Casimir bounds for V₈Cr₂ as a 10-site fragment of the face-centred cubic lattice

Sites 1, 2 are Cr³⁺ (s = 3/2); sites 3…10 are V⁴⁺ (s = 1/2). H = Σ J Sᵢ·Sⱼ over 16 bonds (model values, cm⁻¹):
J = 120 on 3–7, 4–7, 5–10, 6–10
J = 40 on 3–8, 4–9, 5–8, 6–9, 7–8, 7–9, 8–10, 9–10
J = 30 on 1–3, 1–4, 2–5, 2–6
Bound E₀, the lowest of its 4096 energies, by splitting H into solvable pieces.

Bounds are rounded outwards (lower ones down, upper ones up). Gaps, the slack and its shares come from the printed numbers.

If H is a sum of pieces, E₀ is at least the sum of their lowest eigenvalues. S(A) sums the spins on the sites A, so S(A)² = Σ s(s+1) + 2Σ Sᵢ·Sⱼ. Two such spins of sizes a and b, coupled to c (written a ⊗ b → c), have S(A)·S(B) = [c(c+1) − a(a+1) − b(b+1)]/2. Images are under the 4 symmetries generated by (3 4)(5 6)(8 9) and (1 2)(3 5)(4 6)(7 10).

Minimizing each bond, E₀ ≥ −4×30×(1/2)×(3/2 + 1) − 4×120×(1/2)×(1/2 + 1) − 8×40×(1/2)×(1/2 + 1) = −750. That would need S₇·S(3,4,8,9) = −4×0.75 = −3, below its minimum −1.5.

A star is a site with some of its neighbours. A linear program shares the couplings among stars:
  30 S₃·S(1,7,8) ≥ −30×(1/2)×(5/2 + 1) = −52.5; likewise S₄·S(1,7,9), S₅·S(2,8,10) and S₆·S(2,9,10)
  40 S₇·S(3,4,8) ≥ −40×(1/2)×(3/2 + 1) = −50; likewise S₇·S(3,4,9), S₁₀·S(5,6,8) and S₁₀·S(5,6,9)
  10 S₃·S(7,8) ≥ −10×(1/2)×(1 + 1) = −10; likewise S₄·S(7,9), S₅·S(8,10) and S₆·S(9,10)
Pairs in several pieces get their full J: 2×40 + 30 + 10 = 120 on 3–7; 30 + 10 = 40 on 3–8 (and pairs equivalent by symmetry). So E₀ ≥ −4×52.5 − 4×50 − 4×10 = −450. No weights do better: ⟨Sᵢ·Sⱼ⟩ = −0.75 on 1–3, 1–4, 2–5, 2–6; −0.5 on 3–7, 3–8, 4–7, 4–9, 5–8, 5–10, 6–9, 6–10; −0.25 on 7–8, 7–9, 8–10, 9–10 obeys all such inequalities at this energy. But it makes S(3,7,8)² = 2.25 + 2×(−2×0.5 − 0.25) = −0.25, below its minimum 0.75.

Adding triangles:
  30 S₃·S(1,7) ≥ −30×(1/2)×(2 + 1) = −45; likewise S₄·S(1,7), S₅·S(2,10) and S₆·S(2,10)
  20 S(3,7,8)² ≥ 20×(1/2)×(3/2) = 15; likewise S(4,7,9)², S(5,8,10)² and S(6,9,10)²
  50 S₇·S(3,4) ≥ −50×(1/2)×(1 + 1) = −50; likewise S₁₀·S(5,6)
Pairs in several pieces get their full J: 50 + 40 + 30 = 120 on 3–7 (and pairs equivalent by symmetry). Subtract the squares' s(s+1) terms, 240×0.75 = 180. So E₀ ≥ −4×45 + 4×15 − 2×50 − 180 = −400. Bicliques such as S(1,7)·S(3,4) gain nothing.

S(A)², S(B)² and S(A)·S(B) commute, so mixed pieces are solvable too, bonded or not:
  (80/3) S₃·S(1,7,8) + (8/3) S(1,7,8)² is least at 1/2 ⊗ 5/2 → 2: (80/3)×(−7/4) + (8/3)×(35/4) = −70/3 [4 images]
  (80/3) S₇·S(3,4,8) + (40/9) S(3,4,8)² is least at 1/2 ⊗ 3/2 → 1: (80/3)×(−5/4) + (40/9)×(15/4) = −50/3 [4 images]
  −(16/3) S₁·S(7,8) + 4 S(7,8)² is least at 3/2 ⊗ 1 → 5/2: −(16/3)×(3/2) + 4×2 = 0 [4 images]
  (10/3) S₃·S(1,7) ≥ −(10/3)×(1/2)×(2 + 1) = −5; likewise S₄·S(1,7), S₅·S(2,10) and S₆·S(2,10)
  −(80/9) S₃·S(4,9) + (20/9) S(4,9)² is least at 1/2 ⊗ 1 → 3/2: −(80/9)×(1/2) + (20/9)×2 = 0 [4 images]
  (55/3) S(3,4,7)² ≥ (55/3)×(1/2)×(3/2) = 55/4; likewise S(5,6,10)²
  −(110/3) S₃·S₄ ≥ −(110/3)×(1/2)×(1/2) = −55/6; likewise S₅·S₆
Pairs in several pieces get their full J: 80/3 + 10/3 = 30 on 1–3; 2×16/3 − 2×16/3 = 0 on 1–7; 16/3 − 16/3 = 0 on 1–8; 110/3 + 2×80/9 − 2×80/9 − 110/3 = 0 on 3–4; 110/3 + 3×80/3 + 10/3 = 120 on 3–7; 80/3 + 80/9 + 40/9 = 40 on 3–8; 80/9 − 80/9 = 0 on 3–9; 80/3 + 8 + 16/3 = 40 on 7–8 (and pairs equivalent by symmetry). Subtract the squares' s(s+1) terms, (2110/9)×(3/4) + (32/3)×(15/4) = 1295/6. So E₀ ≥ −4×70/3 − 4×50/3 − 4×5 + 2×55/4 − 2×55/6 − 1295/6 = −1160/3.

Any state's mean energy bounds E₀ from above. A collinear state with 3, 4, 5, 6 down frustrates 7–8, 7–9, 8–10, 9–10 and gives −4×30 − 4×22.5 − 4×10 + 4×10 = −210. In a coupled state Sᵢ acts as gᵢS(A) (projection theorem), with g = 1 at first. Joining A to B adds the energy K times the product S(A)·S(B), where K = Σ J gᵢgⱼ over the bonds between them:
  Align S(3,4) to 1: g = 1/2.
  Align S(5,6) to 1: g = 1/2.
  Align S(8,9) to 1: g = 1/2.
  S(5,6) with S₁₀, 1 ⊗ 1/2 → 1/2: product (0.75 − 2 − 0.75)/2 = −1, K = 2×120×(1/2) = 120, energy −120; g scales by (2 − 1)/0.75 = 4/3 and −1/3.
  S₂ with S(5,6,10), 3/2 ⊗ 1/2 → 1: product (2 − 3.75 − 0.75)/2 = −1.25, K = 2×30×(2/3) = 40, energy −50; g scales by (3.75 − 1.25)/2 = 5/4 and −1/4.
  S(2,5,6,10) with S(8,9), 1 ⊗ 1 → 2: product (6 − 2 − 2)/2 = 1, K = 2×40×(−1/6)×(1/2) + 2×40×(1/12)×(1/2) = −10/3, energy −10/3; g scales by 1/2 and 1/2.
  S(3,4) with S₇, 1 ⊗ 1/2 → 1/2: product (0.75 − 2 − 0.75)/2 = −1, K = 2×120×(1/2) = 120, energy −120; g scales by (2 − 1)/0.75 = 4/3 and −1/3.
  S₁ with S(3,4,7), 3/2 ⊗ 1/2 → 1: product (2 − 3.75 − 0.75)/2 = −1.25, K = 2×30×(2/3) = 40, energy −50; g scales by (3.75 − 1.25)/2 = 5/4 and −1/4.
  S(1,3,4,7) with S(2,5,6,8,9,10), 1 ⊗ 2 → 3: product (12 − 2 − 6)/2 = 2, K = 2×40×(−1/6)×(1/4) + 2×40×(1/12)×(1/4) = −5/3, energy −10/3.
So E₀ ≤ −2×120 − 2×50 − 2×10/3 = −1040/3, with S = 3.

method | certified E₀ | relative gap to −354.47
16 bonds | ≥ −750.00 | 112%
+ 62 stars | ≥ −450.00 | 27%
+ 4 triangles | ≥ −400.00 | 13%
+ 3 bicliques | ≥ −400.00 | 13%
24 pieces as above | ≥ −386.67 | 9.1%
SDP, ⟨O†O⟩ ≥ 0 for O linear in the spins (16 moments, <0.1 s) | ≥ −581.25 | 64%
SDP, O quadratic (216 moments, 0.2 s) | ≥ −357.21 | 0.77%
collinear | ≤ −210.00 | 41%
coupled | ≤ −346.66 | 2.2%
diagonalization (blocks ≤ 201, <0.1 s) | −354.48 to −354.47 | 0

Uncertified ⟨Sᵢ·Sⱼ⟩, averaged over images, in the ground state (coupled state in brackets): −0.86 (−0.83) on 1–3, −0.49 (−0.50) on 3–7, −0.19 (−0.08) on 3–8, 0.10 (0.04) on 7–8. The last split's slack, −354.47 + 386.67 = 32.2, divides among its pieces by how far their means in that state (from unrounded correlations) exceed their minima:
piece | mean | minimum | share with images
(80/3) S₃·S(1,7,8) + (8/3) S(1,7,8)² | −20.3 | −70/3 | 38%
(80/3) S₇·S(3,4,8) + (40/9) S(3,4,8)² | −14.23 | −50/3 | 30%
−(80/9) S₃·S(4,9) + (20/9) S(4,9)² | 1.4 | 0 | 17%
(10/3) S₃·S(1,7) | −4.51 | −5 | 6%
−(16/3) S₁·S(7,8) + 4 S(7,8)² | 0.37 | 0 | 5%
(55/3) S(3,4,7)² | 14.11 | 13.75 | 2%
−(110/3) S₃·S₄ | −8.87 | −55/6 | 2%

Diagonalization finds S = 3 for the ground state. It puts other total spins, led by 2, above −353.36, so at least 1.11 cm⁻¹ higher.